Finite-size gap criteria for a qutrit chain with a matrix-product ground state

On an infinite chain with the states |0⟩, |1⟩, |2⟩, Ω has amplitudes ⋯A(s₁)A(s₂)⋯, where
A(0) = [[0,0], [0,1]]
A(1) = [[1,1], [0,0]]
A(2) = [[1,1], [1,0]]
In H = Σhᵢ, each h projects 2 adjacent sites on the kernel of their density matrix in Ω. Bound the bulk gap Δ.

All bounds are rounded outwards (lower ones down, upper ones up). The percentage width comes from the printed bounds, as does the percentage after “at least”, which is rounded down.

The entries of A(s₁)A(s₂) give the 2-site states that occur in Ω:
(1,1): |11⟩ + 2|12⟩ + |21⟩ + 2|22⟩
(1,2): |10⟩ + |11⟩ + |12⟩ + |20⟩ + |21⟩ + |22⟩
(2,1): |02⟩ + |21⟩ + |22⟩
(2,2): |00⟩ + |21⟩ + |22⟩
They span 4 of 9 dimensions. Products of length 2 span all 2×2 matrices and 3 sites have exactly 4 zero-energy states. So on any longer stretch those differ only by their end indices, and Ω is the infinite chain's only one. The range of h is the orthogonal complement, spanned by these orthogonal vectors (squared norms in brackets):
φ₁ = |01⟩ (1)
φ₂ = |10⟩ − |20⟩ (2); φ₃ = |00⟩ + |02⟩ + |11⟩ − |21⟩ (4); φ₄ = |00⟩ + |02⟩ − |11⟩ + 2|12⟩ + |21⟩ − 2|22⟩ (12); φ₅ = |00⟩ + |02⟩ + 3|10⟩ − 7|11⟩ + 2|12⟩ + 3|20⟩ − 5|21⟩ + 4|22⟩ (114)

H² is H plus anticommutators, and only those of overlapping terms can be negative. Projectors obey {h₁,h₂} ≥ −c(h₁ + h₂), where c² is the largest eigenvalue x < 1 of h₁h₂. Its distinct blocks with such an x above 0:
On the 27 states connected to |000⟩ h₁ and h₂ have ranks 15 and 15; (361x − 12)(x − 1)⁷(521284x⁵ − 1050149x⁴ + 754177x³ − 236976x² + 33435x − 1728) = 0; x = 0.790
So c ≤ 0.889: H² ≥ (1 − 2c)H has coefficient −0.778 and fails.

Finite-size criteria. Let εₘ be the least nonzero level of m consecutive terms. Here ε₅ ≥ 0.1070, so for weights wⱼ the translates of (Σwⱼhⱼ)² sum to at least ε₅(Σwⱼ)²H/5, by Cauchy–Schwarz. That sum counts the products of terms n apart with weight qₙ = Σwⱼwⱼ₊ₙ. Compared with q₁H², it lacks only products of commuting terms, which are ≥ 0, and h² = h bounds its excess.
Knabe's flat weights: w = (1, 1, 1, 1, 1), q = (5, 4, 3, 2, 1), so 4H² + H ≥ (5²/5)·0.1070H, which is empty unless ε₅ > 1/5.
Gosset and Mozgunov's j(m + 1 − j): w = (5, 8, 9, 8, 5), q = (259, 224, 154, 80, 25), so 224H² + 35H ≥ (35²/5)·0.1070H, which is empty unless ε₅ > 1/7.

The transfer map E(X) = ΣA(s)XA(s)ᵀ is [[2,2,2,2], [1,0,1,0], [1,1,0,0], [1,0,0,1]] on X₁₁,X₁₂,X₂₁,X₂₂. From (x + 1)²(x − 1)(x − 4) = 0 its top eigenvalue is λ = 4, with left eigenvector L = [[3,2], [2,2]] and right R = [[3,1], [1,1]]. The next in modulus is 1, so the correlation length is 0.721.

Upper bound. Superpose, with phases zˣ = e^(ikx), the states in which site x has B in place of A, where B(0) = e₁₁ − 4e₁₂, B(1) = 0, B(2) = −2e₁₁ + e₁₂ − e₂₁ in matrix units eᵢⱼ. A term of H feels only the copies with B under it, and each φ contributes:
φ | N = ⟨φ|BA + zAB⟩ | tr(N†LNR)/‖φ‖²
φ₁ | e₁₁ + e₁₂ | 18
φ₂ | −e₁₂ − ze₂₁ + 4ze₂₂ | 25/2 − 6 cos k
φ₃ | −e₁₁ − e₁₂ + (1−z)e₂₁ + e₂₂ | 3
φ₄ | −3e₁₁ − e₁₂ + (1+3z)e₂₁ + (1−2z)e₂₂ | 8 − (14/3) cos k
φ₅ | (3−12z)e₁₁ + (2−18z)e₁₂ + (1−6z)e₂₁ + (1−8z)e₂₂ | 2187/38 − (1126/57) cos k
The sum 1882/19 − (578/19) cos k, over λ²tr(LR) = 240, is the energy per site: 41/76 at k = π. Less their component −4/5 along Ω, copies 0,1,2,3 sites apart overlap by 119/150, −353/1200, 263/4800, −0.0184, and the Fourier sum of all overlaps is the squared norm per site, 346/225. So Δ ≤ 0.351. The single mode Σₓe^(ikx)(Oₓ − ⟨O⟩)Ω with O = |0⟩⟨0| and k = π gives 0.616. Optimizing B on 1, 2, 3, 4, 5 sites (8, 24, 72, 216, 648 parameters, 3 s) gives Δ ≤ 0.343, 0.321, 0.315, 0.314, 0.313 at k = π.

The lower bounds from each length follow, but no length makes a finite-size criterion positive. A semidefinite program also finds a γ for which H² − γH splits into positive m-term pieces and positive distant products, so Δ ≥ γ.
m | largest matrix | εₘ ≥ | unknowns in the program | γ | seconds
2 | 27 | 0.1110 | 11 | fails (≈ −0.079) | 0.02
3 | 81 | 0.1110 | 276 | 0.168 | 0.2
4 | 243 | 0.1056 | 3003 | 0.242 | 10
5 | 729 | 0.1070 | – | not run | 0.4

So 0.242 ≤ Δ ≤ 0.313, a width of 23% of the upper bound. The level ε₅ ≤ 0.1071, with <1, 2, 4, 48, 46% of its energy on successive terms, lies at least 55% below Δ: the ends put it inside the bulk gap.

Multiplying A(2) by t and rebuilding h gives these brackets, from γ on 3 terms and B on 4 sites:
t | correlation length | Δ
1/3 | 1.59 | 0.0727 to 0.0894
1/2 | 1.13 | 0.122 to 0.164
1 | 0.721 | 0.168 to 0.314
2 | 0.917 | 0 to 0.0738
3 | 0.979 | 0 to 0.0252